A particle in a polyiamond of 33 triangles

·· ▼A ▲B ·· ·· ·· ▲C ▼D ·· ··
·· ▲E ▼F ▲G ▼H ▲I ▼J ▲K ▼L ▲M
▲N ▼O ▲P ▼Q ▲R ▼S ▲T ▼U ▲V ··
▼W ▲X ▼Y ▲Z ▼a ▲b ▼c ·· ·· ··
·· ·· ▲d ▼e ▲f ▼g ·· ·· ·· ··

These equilateral triangles of side 1 are joined along their common edges. Bound the lowest eigenvalue λ₁ of the continuum −∇² with hard walls. How fast do the bounds converge?

Bounds are rounded outwards (lower ones down, upper ones up), and the tabulated levels μ are rounded down. Gaps and errors come from the printed numbers.

The area is 33√3/4, so Faber–Krahn gives λ₁ ≥ 1.271. Along the three lattice directions, chord lengths ℓ are at most (5, 5, 5) in R; (5, 5, 4) in a; (5, 4, 4) in Z and b. Each chord costs at least π²/ℓ², |∇ψ|² is 2/3 of the three squared derivatives' sum, and no triangle, listed or not, has a smaller Σ1/ℓ² than the first, so λ₁ ≥ (2π²/3)(1/25 + 1/25 + 1/25) ≥ 0.7895.

Crouzeix–Raviart functions are linear on each triangle and match only at edge midpoints. Their lowest level μ obeys μu = 16u − 4s, where s sums u over the other edges of an edge's two triangles. By Collatz–Wielandt, the largest s/u for any positive u on the 39 inner edges bounds μ from below:

edge | u | s | s/u ≤
AB | 7 | 24 | 3.429
BF | 24 | 7 + 30 + 50 = 87 | 3.625
CD | 8 | 28 | 3.500
CJ | 28 | 8 + 53 + 40 = 101 | 3.608
EF | 30 | 24 + 34 + 50 = 108 | 3.600
EO | 34 | 30 + 30 + 60 = 120 | 3.530
FG | 50 | 24 + 30 + 48 + 76 = 178 | 3.560
GH | 48 | 50 + 76 + 48 = 174 | 3.625
GQ | 76 | 50 + 48 + 83 + 94 = 275 | 3.619
HI | 48 | 48 + 53 + 73 = 174 | 3.625
IJ | 53 | 28 + 48 + 73 + 40 = 189 | 3.567
IS | 73 | 48 + 53 + 91 + 72 = 264 | 3.617
JK | 40 | 28 + 53 + 24 + 39 = 144 | 3.600
KL | 24 | 40 + 39 + 7 = 86 | 3.584
KU | 39 | 40 + 24 + 50 + 25 = 139 | 3.565
LM | 7 | 24 | 3.429
NO | 30 | 34 + 13 + 60 = 107 | 3.567
NW | 13 | 30 + 16 = 46 | 3.539
OP | 60 | 34 + 30 + 83 + 70 = 217 | 3.617
PQ | 83 | 76 + 60 + 70 + 94 = 300 | 3.615
PY | 70 | 60 + 83 + 43 + 67 = 253 | 3.615
QR | 94 | 76 + 83 + 91 + 91 = 341 | 3.628
RS | 91 | 73 + 94 + 91 + 72 = 330 | 3.627
Ra | 91 | 94 + 91 + 77 + 68 = 330 | 3.627
ST | 72 | 73 + 91 + 50 + 45 = 259 | 3.598
TU | 50 | 39 + 72 + 45 + 25 = 181 | 3.620
Tc | 45 | 72 + 50 + 41 = 163 | 3.623
UV | 25 | 39 + 50 = 89 | 3.560
WX | 16 | 13 + 43 = 56 | 3.500
XY | 43 | 70 + 16 + 67 = 153 | 3.559
YZ | 67 | 70 + 43 + 77 + 53 = 243 | 3.627
Za | 77 | 91 + 67 + 53 + 68 = 279 | 3.624
Ze | 53 | 67 + 77 + 22 + 26 = 192 | 3.623
ab | 68 | 91 + 77 + 41 + 35 = 244 | 3.589
bc | 41 | 45 + 68 + 35 = 148 | 3.610
bg | 35 | 68 + 41 + 17 = 126 | 3.600
de | 22 | 53 + 26 = 79 | 3.591
ef | 26 | 53 + 22 + 17 = 92 | 3.539
fg | 17 | 35 + 26 = 61 | 3.589

So μ ≥ 16 − 4×341/94 = 70/47, from QR. Liu's bound 1/λ₁ ≤ 1/μ + (0.1893h)² allows for what such functions miss on triangles of side h. With h = 1 it gives λ₁ ≥ 1.413. From above, take a continuous piecewise linear ψ with these values on the lattice with h = 1/2, where dots lie on the wall:

     ·   ·   ·               ·   ·   ·
       ·   0   ·           ·   0   ·
         ·   3   ·   ·   ·   2   ·   ·   ·
       ·   5   8   8   8   7   5   2   0   ·
     ·   6  11  14  15  13   9   5   ·   ·   ·
   ·   5  11  16  18  17  13   7   2   ·
 ·   3   8  13  17  17  14   8   ·   ·   ·
   ·   3   7  11  14  13   8   ·
     ·   ·   ·   8   9   6   ·
           ·   2   4   4   ·
         ·   ·   ·   ·   ·

With Σψ² = 4303 and Σψψ′ = 11455 over neighbouring pairs, λ₁ ≤ 32(12909 − 11455)/(12909 + 11455) ≤ 1.910. On finer meshes, the same two methods give:

h | edges | μ | lower | upper | gap/upper | time
1/2 | 177 | 1.693718 | 1.6684 | 1.8972 | 12% | 9 ms
1/4 | 750 | 1.74493 | 1.73813 | 1.81739 | 4.4% | 20 ms
1/8 | 3084 | 1.764367 | 1.76262 | 1.79139 | 1.6% | 40 ms
1/16 | 12504 | 1.77185 | 1.77141 | 1.78232 | 0.61% | 0.5 s (also bounding λ₂ to λ₅)

Given λ₂ ≥ 3.77 from the last mesh, Lehmann–Goerisch with 3181 quartic functions narrows this to 1.776802 ≤ λ₁ ≤ 1.776845.

Against λ₁ ≈ 1.77682, halving h divides the lower bound's error by 2.80, 2.72 and 2.62 in turn, and the upper bound's by 2.97, 2.78 and 2.65. The widest corners are 300°, where ψ grows as r^(3/5), so the factor should tend to 2^(6/5) = 2.30 rather than 4.